A moment hierarchy for Ni₁₄Gd as a centred cube with capped faces and no cube edges

Sites 1…14 are Ni²⁺ (s = 1); site 15 is Gd³⁺ (s = 7/2). H = Σ J Sᵢ·Sⱼ over 32 bonds (model values, cm⁻¹):
J = 8 on 1–9, 1–11, 1–13, 2–10, 2–11, 2–13, 3–9, 3–12, 3–13, 4–10, 4–12, 4–13, 5–9, 5–11, 5–14, 6–10, 6–11, 6–14, 7–9, 7–12, 7–14, 8–10, 8–12, 8–14
J = −1 on 1–15, 2–15, 3–15, 4–15, 5–15, 6–15, 7–15, 8–15
It has 3.8×10⁷ states and 48 site symmetries. Enclose its ground-state energy E₀.

Bounds, including those in the coupled state's steps, are rounded outwards (lower ones down, upper ones up). Gaps and percentages come from the printed bounds.

Luttinger–Tisza. As a matrix, J + diag(μ) ⪰ 0 for μ = 26.81 on {1…8}, 32 on {9…14} and 2.85 on {15}. Then H + ½Σ μSᵢ² is a sum of squares, and E₀ ≥ −½Σ μ s(s+1) = −½(8×26.81×2 + 6×32×2 + 2.85×15.75) ≥ −428.93. With s² instead, unentangled states have ⟨H⟩ ≥ −220.70.

Or split H into solvable pieces and their symmetry images, and add up the minima. S(A) sums the spins on the sites A:
  8 S₉·S(1,3,5,7) ≥ −8×1×(4 + 1) = −40 [6 images]
  −S₁·S₁₅ ≥ −1×(7/2) = −3.5; likewise S₂·S₁₅, S₃·S₁₅, S₄·S₁₅, S₅·S₁₅, S₆·S₁₅, S₇·S₁₅ and S₈·S₁₅
So E₀ ≥ −6×40 − 8×3.5 = −268. Luttinger–Tisza's optimum would make 8 S₉·S(1,3,5,7) ≈ −64, below its minimum.

From above, couple spins of sizes a and b to c (a ⊗ b → c), step by step. In a coupled state Sᵢ acts as gᵢS(A) (projection theorem), with g = 1 at first. Joining A to B adds the energy K times the product S(A)·S(B), where K = Σ J gᵢgⱼ over the bonds between them:
  Align S(2,4,6,8) to 4: g = 1/4.
  Align S(3,7) to 2: g = 1/2.
  Align S(9,11,14) to 3: g = 1/3.
  S(2,4,6,8) with S₁₀, 4 ⊗ 1 → 3: product (12 − 20 − 2)/2 = −5, K = 4×8×(1/4) = 8, energy −40; g scales by (20 − 5)/12 = 5/4 and −1/4.
  S(2,4,6,8,10) with S(3,7), 3 ⊗ 2 → 5: product (30 − 12 − 6)/2 = 6, K = 0, energy 0; g scales by (12 + 6)/30 = 3/5 and 2/5.
  S(2,3,4,6,7,8,10) with S₁₂, 5 ⊗ 1 → 4: product (20 − 30 − 2)/2 = −6, K = 2×8×(1/5) + 2×8×(3/16) = 6.2, energy −37.2; g scales by (30 − 6)/20 = 6/5 and −1/5.
  S₁ with S(2,3,4,6,7,8,10,12), 1 ⊗ 4 → 5: product (30 − 2 − 20)/2 = 4, K = 0, energy 0; g scales by (2 + 4)/30 = 1/5 and 4/5.
  S(1,2,3,4,6,7,8,10,12) with S₁₃, 5 ⊗ 1 → 4: product (20 − 30 − 2)/2 = −6, K = 8×(1/5) + 2×8×(9/50) + 8×(24/125) = 6.016, energy −36.096; g scales by (30 − 6)/20 = 6/5 and −1/5.
  S(1,2,3,4,6,7,8,10,12,13) with S₅, 4 ⊗ 1 → 5: product (30 − 20 − 2)/2 = 4, K = 0, energy 0; g scales by (20 + 4)/30 = 4/5 and 1/5.
  S(1…8,10,12,13) with S(9,11,14), 5 ⊗ 3 → 2: product (6 − 30 − 12)/2 = −18, K = 2×8×(24/125)×(1/3) + 4×8×(108/625)×(1/3) + 3×8×(576/3125)×(1/3) + 3×8×(1/5)×(1/3) = 5.94176, energy < −106.951; g scales by (30 − 18)/6 = 2 and −1.
  S(1…14) with S₁₅, 2 ⊗ 7/2 → 11/2: product (35.75 − 6 − 15.75)/2 = 7, K = −1×(48/125) − 4×1×(216/625) − 2×1×(1152/3125) − 1×(2/5) < −2.9036, energy < −20.325.
So E₀ ≤ −40 − 37.2 − 36.096 − 106.951 − 20.325 < −240.57, with S = 11/2.

Matrix-product states of spin 11/2 keeping 10, 30, 100 and 300 multiplets (11 s) certify E₀ ≤ −252.61, −255.27, −255.66 and −255.678. From below, minimize ⟨H⟩ over moments that obey ⟨O†O⟩ ≥ 0 for O in a growing span of operators, and two commutator conditions that any ground state meets. Quadratics are Sᵢ·Sⱼ, Sᵢ×Sⱼ and the symmetric traceless tensors SᵢᵃSⱼᵇ (also with i = j). Gaps are relative to the best trial energy, −255.678:
  the identity and the 15 spins, which is Luttinger–Tisza with the best μ (9 moments, <0.1 s): E₀ ≥ −428.90, gap 68%
  + quadratics on the 32 bonds (75 moments, 0.1 s): E₀ ≥ −260.45, gap 1.9%
  + quadratics on 78 pairs within distance 2 (189 moments, 0.2 s): E₀ ≥ −257.04, gap 0.53%
  + quadratics on all 105 pairs (201 moments, 0.3 s): E₀ ≥ −256.63, gap 0.37%
  + ⟨[H, Sᵢ·Sⱼ×Sₖ]⟩ = 0 (201 moments, 0.2 s): E₀ ≥ −256.62, gap 0.37%
  + ⟨[O†, [H, O]]⟩ ≥ 0 (201 moments, 0.9 s): E₀ ≥ −256.49, gap 0.32%
  + Sᵢ(Sⱼ·Sₖ) and Sᵢ·Sⱼ×Sₖ on connected sites (1530 moments, 5 s): E₀ ≥ −255.766, gap 0.034%
So −17.0511 ≤ E₀/15 ≤ −17.0452. Entanglement gains at least −220.7 + 255.678 = 34.978 cm⁻¹, and the enclosure's width, 0.088, is 0.25% of that.

The quadratics gain 172.27 in reaching −256.63. That bound falls to −268.61 (7% of the gain lost) without Sᵢ·Sⱼ, falls to −318.14 (36% of the gain lost) without Sᵢ×Sⱼ and barely changes without the tensors.

Uncertified mean ⟨Sᵢ·Sⱼ⟩ in the last relaxation (trial state in brackets):
  distance 1: −1.20 (−1.20) on 24 pairs like 1–9, 3.16 (3.16) on 8 pairs like 1–15
  distance 2: 0.95 (0.95) on 12 pairs like 1–2, 0.91 (0.91) on 12 pairs like 1–4, 0.87 (0.87) on 4 pairs like 1–8, 0.91 (0.91) on 12 pairs like 9–11, −3.10 (−3.11) on 6 pairs like 9–15
  distance 3: −0.88 (−0.88) on 24 pairs like 1–10
  distance 4: 0.82 (0.83) on 3 pairs like 9–10
The pieces' gap of 4.8% arises as the trial state's unrounded correlations give 8 S₉·S(1,3,5,7) ≈ −38.4 against −40 and −S₁·S₁₅ ≈ −3.16 against −3.5.

With ⟨H⟩ at most the trial energy, quadratics and commutators certify that in any ground state ⟨Sᵢ·Sⱼ⟩, averaged over the 8 pairs like 1–15, is in [2.98, 3.22], out of [−4.5, 3.5]. Likewise 35.1 ≤ S(S+1) ≤ 36.8, so the total spin is 11/2. As no loop is frustrated, Lieb–Mattis agrees.